4-state Potts model on the compressed body-centred tetragonal lattice, with J₁, J₂, J₃ and J₄

The infinite compressed body-centred tetragonal lattice consists of the integer points (x, y, z) with all three coordinates even or all odd, with metric R² = 2x² + 2y² + z². Each site has one of 4 colours s, and H = Σ J δ(sᵢ, sⱼ), counting each pair once, with couplings labelled by symmetry class.

class | R² | example | pairs per site
1 | 4 | (0,0,0) to (0,0,2) | 1
2 | 5 | (0,0,0) to (1,1,1) | 4
3 | 8 | (0,0,0) to (2,0,0) | 2
4 | 12 | (0,0,0) to (2,0,2) | 4

Bound the ground-state energy per site, E₀, for (J₁, J₂, J₃, J₄) = (−3, −1, 3, −1), (4, −4, 1, −1), (4, −2, 1, 1) and (3, 2, 1, 1).

With spatial averages P = ⟨δ(sᵢ, sⱼ)⟩, the energy per site is E = J₁P₁ + 4J₂P₂ + 2J₃P₃ + 4J₄P₄. An inequality that holds in every state of a small cluster can be averaged over all the cluster's symmetry images. That makes it a linear constraint on these moments in any configuration, periodic or not. Below, a, b, c, … are the values on a cluster's sites, in order, and brackets give the classes of their pairs. Each step adds a constraint that the last optimum violates, and minimizes E again. The steps were picked from a wider search, with the final certificate known.

For (−3, −1, 3, −1), E = −3P₁ − 4P₂ + 6P₃ − 4P₄. Term by term, E ≥ −11 at the moments (P₁, P₂, P₃, P₄) = (1, 1, 0, 1).
On the right triangle a (0,0,0), b (2,0,0), c (0,0,2) [ac in class 1; ab in 3; bc in 4], weights 1, 1, −1 give ⟨Σ N²⟩ = 3 − 2P₁ + 2P₃ − 2P₄ ≥ 1, or L₁ = 1 − P₁ + P₃ − P₄ ≥ 0. Here N is the total weight of the sites of one colour, and 4 integers with a given sum have the least Σ N² when as equal as possible. It was −1 at the last optimum; now linear programming gives E ≥ −8 at (0, 1, 0, 1).
On the triangle a (0,0,0), b (2,0,0), c (1,1,1) [ac, bc in 2; ab in 3], weights 1, 1, −1 give ⟨Σ N²⟩ = 3 − 4P₂ + 2P₃ ≥ 1, or L₂ = 1 − 2P₂ + P₃ ≥ 0. It was −1; now E ≥ −6 at (0, 1/2, 0, 1).
The certificate is E + 6 = 3L₁ + 2L₂ + P₃ + (1 − P₄), in which no term is negative. From above, a search of periodic cells suggests colour 1 where x + y + z ≡ 0, 1 mod 4; otherwise colour 2 (4-site cell). Per cell 0 of 4, 8 of 16, 0 of 8 and 16 of 16 pairs are alike, which matches the optimum, so E₀ = −6.
Relative to the ordering energy (a uniformly random configuration’s energy minus this one’s), −5/4 + 6 = 19/4, the gap went 105%, 42%, 0, and dropping one constraint reopens it to 63% (L₁) or 42% (L₂). For general couplings the multipliers are −J₁ on L₁, −2J₂ on L₂, J₁ + 2J₂ + 2J₃ on P₃ and J₁ − 4J₄ on (1 − P₄). Varying J₃ alone, the proof holds for J₃ ≥ 5/2. Below 5/2 the structure is beaten by colour 1 everywhere, with moments (1, 1, 1, 1).

For (4, −4, 1, −1), E = 4P₁ − 16P₂ + 2P₃ − 4P₄. With L₁ and L₂, E ≥ −18 at (0, 1, 1, 1).
On the sites of L₁, weights 1, −1, 1 give ⟨Σ N²⟩ = 3 + 2P₁ − 2P₃ − 2P₄ ≥ 1, or L₃ = 1 + P₁ − P₃ − P₄ ≥ 0. It was −1; now E ≥ −14 at (0, 1, 1, 0).
The certificate is E + 14 = 6L₂ + 4L₃ + 4(1 − P₂). Take colour 1 everywhere. Per cell 1 of 1, 4 of 4, 2 of 2 and 4 of 4 pairs are alike, and the moments are (1, 1, 1, 1), so E₀ = −14.
Relative to the ordering energy, −7/2 + 14 = 21/2, the gap went 38%, 0, and dropping one constraint reopens it to 57% (L₂) or 38% (L₃).

For (4, −2, 1, 1), E = 4P₁ − 8P₂ + 2P₃ + 4P₄. With L₁ to L₃, E ≥ −6 at (0, 1, 1, 0).
On (0,0,0), (1,1,1), (0,0,2) [ac in 1; ab, bc in 2], weights 1, −1, 1 give ⟨Σ N²⟩ = 3 + 2P₁ − 4P₂ ≥ 1, or L₄ = 1 + P₁ − 2P₂ ≥ 0. It was −1; now E ≥ −4 at (0, 1/2, 0, 0).
On the tetrahedron a (0,0,0), b (2,0,0), c (1,1,1), d (0,0,2) [ad in 1; ac, bc, cd in 2; ab in 3; bd in 4], weights 1, 1, −1, 1 give ⟨Σ N²⟩ = 4 + 2P₁ − 6P₂ + 2P₃ + 2P₄ ≥ 1+1, or L₅ = 1 + P₁ − 3P₂ + P₃ + P₄ ≥ 0. It was −1/2; now E ≥ −3 at (0, 1/2, 1/2, 0).
On the octahedron a (0,0,0), b (2,0,0), c (1,−1,1), d (1,1,1), e (0,0,2), f (2,0,2) [ae, bf in 1; ac, ad, bc, bd, ce, cf, de, df in 2; ab, cd, ef in 3; af, be in 4], weights 1, 1, −1, −1, 1, 1 give ⟨Σ N²⟩ = 6 + 4P₁ − 16P₂ + 6P₃ + 4P₄ ≥ 1+1, or L₆ = 2 + 2P₁ − 8P₂ + 3P₃ + 2P₄ ≥ 0. It was −1/2; now E ≥ −8/3 at (0, 1/2, 2/3, 0).
On a (1,1,−1), b (0,0,0), c (2,0,0), d (1,1,1), e (0,0,2), with [ab] for δ(a, b), add these lines, whose means follow the arrows:
  2([ad] + [be]) → 4P₁
  −([ab] + [ac]) − 2([bd] + [cd] + [de]) → −8P₂
  [bc] → P₃
  2[ce] → 2P₄
Over 4⁵ states the least sum is −3, so L₇ = 3 + 4P₁ − 8P₂ + P₃ + 2P₄ ≥ 0. It was −1/3; now E ≥ −5/2 at (0, 7/16, 1/2, 0).
On a (1,1,−1), b (0,0,0), c (2,0,0), d (1,−1,1), e (1,1,1), f (0,0,2), g (2,0,2), k (1,1,3), add:
  2([ae] + [bf] + [cg] + [ek]) → 8P₁
  −([ab] + [ac] + [fk] + [gk]) − 2([bd] + [be] + [cd] + [ce] + [df] + [dg] + [ef] + [eg]) → −20P₂
  2[de] + [bc] + [fg] → 4P₃
  2([ad] + [bg] + [cf] + [dk]) → 8P₄
Over 4⁸ states the least sum is −6, so L₈ = 3 + 4P₁ − 10P₂ + 2P₃ + 4P₄ ≥ 0. It was −3/8; now E ≥ −16/7 at (0, 5/14, 2/7, 0).
On a (0,0,−2), b (2,0,−2), c (1,−1,−1), d (1,1,−1), e (0,0,0), f (2,0,0), g (1,−1,1), k (1,1,1), l (0,0,2), m (2,0,2), add:
  2([ae] + [bf] + [cg] + [dk] + [el] + [fm]) → 12P₁
  −([ac] + [ad] + [bc] + [bd] + [gl] + [gm] + [kl] + [km]) − 2([ce] + [cf] + [de] + [df] + [eg] + [ek] + [fg] + [fk]) → −24P₂
  3[ef] + [ab] + [cd] + [gk] + [lm] → 7P₃
  2([af] + [be] + [em] + [fl]) + [ck] + [dg] → 10P₄
Over 4¹⁰ states the least sum is −6, so L₉ = 6 + 12P₁ − 24P₂ + 7P₃ + 10P₄ ≥ 0. It was −4/7; now E ≥ −24/11 at (0, 9/22, 6/11, 0).
The certificate is E + 24/11 = (4/11)L₈ + (2/11)L₉ + (4/11)P₁ + (8/11)P₄. Take colour 1 at (0,0,0); colour 2 at (2,0,0); colour 3 at (0,0,2); otherwise colour 4, with periods (1,1,1), (−1,−1,3), (−2,2,2) (4-site cell). Per cell 0 of 4, 4 of 16, 0 of 8 and 0 of 16 pairs are alike, and the moments are (0, 1/4, 0, 0), so −24/11 ≤ E₀ ≤ −2. The gap, (4/11)·(1/2) = 2/11, comes from L₈ = 1/2. The search did not close it.
Relative to the ordering energy, 1/2 + 2 = 5/2, the gap went 160%, 80%, 40%, 27%, 20%, 11%, 7.3%, and dropping one constraint widens it to 10% (L₈) or 11% (L₉). The simpler choice of colour 1 where x − y ≡ 0 mod 4; otherwise colour 2 (2-site cell) has moments (1, 1/2, 0, 0), so the certificate's nonzero terms are L₈ = 2, L₉ = 6 and P₁ = 1, and it lies (4/11)·2 + (2/11)·6 + (4/11)·1 = 24/11 above the lower bound.

For (3, 2, 1, 1), E = 3P₁ + 8P₂ + 2P₃ + 4P₄. With L₁ to L₉, E ≥ 0 at (0, 0, 0, 0).
On a (0,0,0), b (2,0,0), c (1,−1,1), d (1,1,1), e (0,0,2) [ae in 1; ac, ad, bc, bd, ce, de in 2; ab, cd in 3; be in 4], unit weights give ⟨Σ N²⟩ = 5 + 2P₁ + 12P₂ + 4P₃ + 2P₄ ≥ 4+1+1+1, or L₁₀ = −1 + P₁ + 6P₂ + 2P₃ + P₄ ≥ 0. It was −1; now E ≥ 1 at (0, 0, 1/2, 0).
On the sites of L₆, unit weights give ⟨Σ N²⟩ = 6 + 4P₁ + 16P₂ + 6P₃ + 4P₄ ≥ 4+4+1+1, or L₁₁ = −2 + 2P₁ + 8P₂ + 3P₃ + 2P₄ ≥ 0. It was −1/2; now E ≥ 4/3 at (0, 0, 2/3, 0).
The certificate is E − 4/3 = (2/3)L₁₁ + (5/3)P₁ + (8/3)P₂ + (8/3)P₄. Take colour 1 where 3x + 3y + 2z ≡ 0 mod 12; colour 2 for 6; colour 3 for 2, 8; otherwise colour 4 (6-site cell). Per cell 0 of 6, 0 of 24, 8 of 12 and 0 of 24 pairs are alike, which matches the optimum, so E₀ = 4/3.
Relative to the ordering energy, 17/4 − 4/3 = 35/12, the gap went 46%, 11%, 0, and dropping one constraint reopens it to 11% (L₁₁). As P₃ = 2/3 + (1/3)L₁₁ − (2/3)P₁ − (8/3)P₂ − (2/3)P₄, any configuration within ε of E₀ has 2/3 − ε ≤ P₃ ≤ 2/3 + (1/2)ε.

The searches whose results were kept took 0.4 s.